A moment hierarchy for Fe₁₄ as a closed ladder of 7 rungs with crossed diagonals

All 14 sites are Fe³⁺ (s = 5/2). H = Σ J Sᵢ·Sⱼ over 35 bonds (model values, cm⁻¹):
J = 60 on 1–2, 1–7, 2–3, 3–4, 4–5, 5–6, 6–7, 8–9, 8–14, 9–10, 10–11, 11–12, 12–13, 13–14
J = 10 on 1–8, 1–9, 1–14, 2–8, 2–9, 2–10, 3–9, 3–10, 3–11, 4–10, 4–11, 4–12, 5–11, 5–12, 5–13, 6–12, 6–13, 6–14, 7–8, 7–13, 7–14
It has 7.8×10¹⁰ states and 28 site symmetries. Enclose its ground-state energy E₀.

Bounds are rounded outwards (lower ones down, upper ones up), and μ is rounded up. Gaps and percentages come from the printed bounds.

Luttinger–Tisza. The matrix J has det(x − J) = (x − 90)(x − 150)(x³ + 80x² − 3700x − 169000)²(x³ + 40x² − 10900x − 239000)². Its lowest eigenvalue is about −116.14 (2-fold), so J + μ ⪰ 0 for μ = 116.14. Then H + ½Σ μSᵢ² is a sum of squares, and E₀ ≥ −½Σ μ s(s+1) = −½(14×116.14×8.75) ≥ −7113.6. With s² instead, unentangled states have ⟨H⟩ ≥ −5081.2.

Or split H into solvable pieces and their symmetry images, and add up the minima. S(A) sums the spins on the sites A:
  2.5 S(1,8)·S(2,7,9,14) ≥ −2.5×5×(10 + 1) = −137.5 [7 images]
  2.5 S(1,2,8,9)² ≥ 0 [7 images]
  25 S₁·S(2,7) ≥ −25×(5/2)×(5 + 1) = −375 [14 images]
Pairs in several pieces get their full J: 2×25 + 5 + 2×2.5 = 60 on 1–2; 2×5 = 10 on 1–8; 5 + 2×2.5 = 10 on 1–9 (and pairs equivalent by symmetry). Subtract the squares' s(s+1) terms, 70×8.75 = 612.5. So E₀ ≥ −7×137.5 − 14×375 − 612.5 = −6825. Luttinger–Tisza's optimum would make 2.5 S(1,8)·S(2,7,9,14) ≈ −158, below its minimum.

Matrix-product states of spin 0 keeping 10, 30, 100 and 300 multiplets (28 s) certify E₀ ≤ −5691.8, −5848.8, −5886.0 and −5889.7. From below, minimize ⟨H⟩ over moments that obey ⟨O†O⟩ ≥ 0 for O in a growing span of operators, and two commutator conditions that any ground state meets. Quadratics are Sᵢ·Sⱼ, Sᵢ×Sⱼ and the symmetric traceless tensors SᵢᵃSⱼᵇ (also with i = j). Gaps are relative to the best trial energy, −5889.7:
  the identity and the 14 spins, which is Luttinger–Tisza with the best μ (7 moments, <0.1 s): E₀ ≥ −7113.4, gap 21%
  + quadratics on the 35 bonds (100 moments, <0.1 s): E₀ ≥ −6017.8, gap 2.2%
  + quadratics on 63 pairs within distance 2 (182 moments, 0.1 s): E₀ ≥ −6001.0, gap 1.9%
  + quadratics on all 91 pairs (194 moments, 0.2 s): E₀ ≥ −5951.9, gap 1.1%
  + ⟨[H, Sᵢ·Sⱼ×Sₖ]⟩ = 0 (194 moments, 0.1 s): E₀ ≥ −5950.9, gap 1.0%
  + ⟨[O†, [H, O]]⟩ ≥ 0 (194 moments, 0.7 s): E₀ ≥ −5939.2, gap 0.84%
  + Sᵢ(Sⱼ·Sₖ) and Sᵢ·Sⱼ×Sₖ on connected sites (1772 moments, 8 s): E₀ ≥ −5902.1, gap 0.21%
So −421.58 ≤ E₀/14 ≤ −420.69. Entanglement gains at least −5081.2 + 5889.7 = 808.5 cm⁻¹, and the enclosure's width, 12.4, is 1.5% of that.

The quadratics gain 1161.5 in reaching −5951.9. That bound falls to −6046.4 (8% of the gain lost) without Sᵢ·Sⱼ, falls to −6825.6 (75% of the gain lost) without Sᵢ×Sⱼ and barely changes without the tensors.

Uncertified mean ⟨Sᵢ·Sⱼ⟩ in the last relaxation (trial state in brackets):
  distance 1: −6.67 (−6.65) on 14 pairs like 1–2, 5.00 (5.07) on 7 pairs like 1–8, −4.61 (−4.68) on 14 pairs like 1–9
  distance 2: 3.76 (3.75) on 14 pairs like 1–3, 3.10 (3.14) on 14 pairs like 1–10
  distance 3: −1.34 (−1.33) on 14 pairs like 1–4, −1.12 (−1.14) on 14 pairs like 1–11
The pieces' gap of 16% arises as the trial state's unrounded correlations give 2.5 S(1,8)·S(2,7,9,14) ≈ −113 against −137.5, 2.5 S(1,2,8,9)² ≈ 25 against 0 and 25 S₁·S(2,7) ≈ −333 against −375.

With ⟨H⟩ at most the trial energy, quadratics and commutators certify that in any ground state ⟨Sᵢ·Sⱼ⟩, averaged over the 7 pairs like 1–8, is in [3.6, 5.59], out of [−8.75, 6.25]. Likewise S(S+1) ≤ 5.6, so the total spin is at most 1.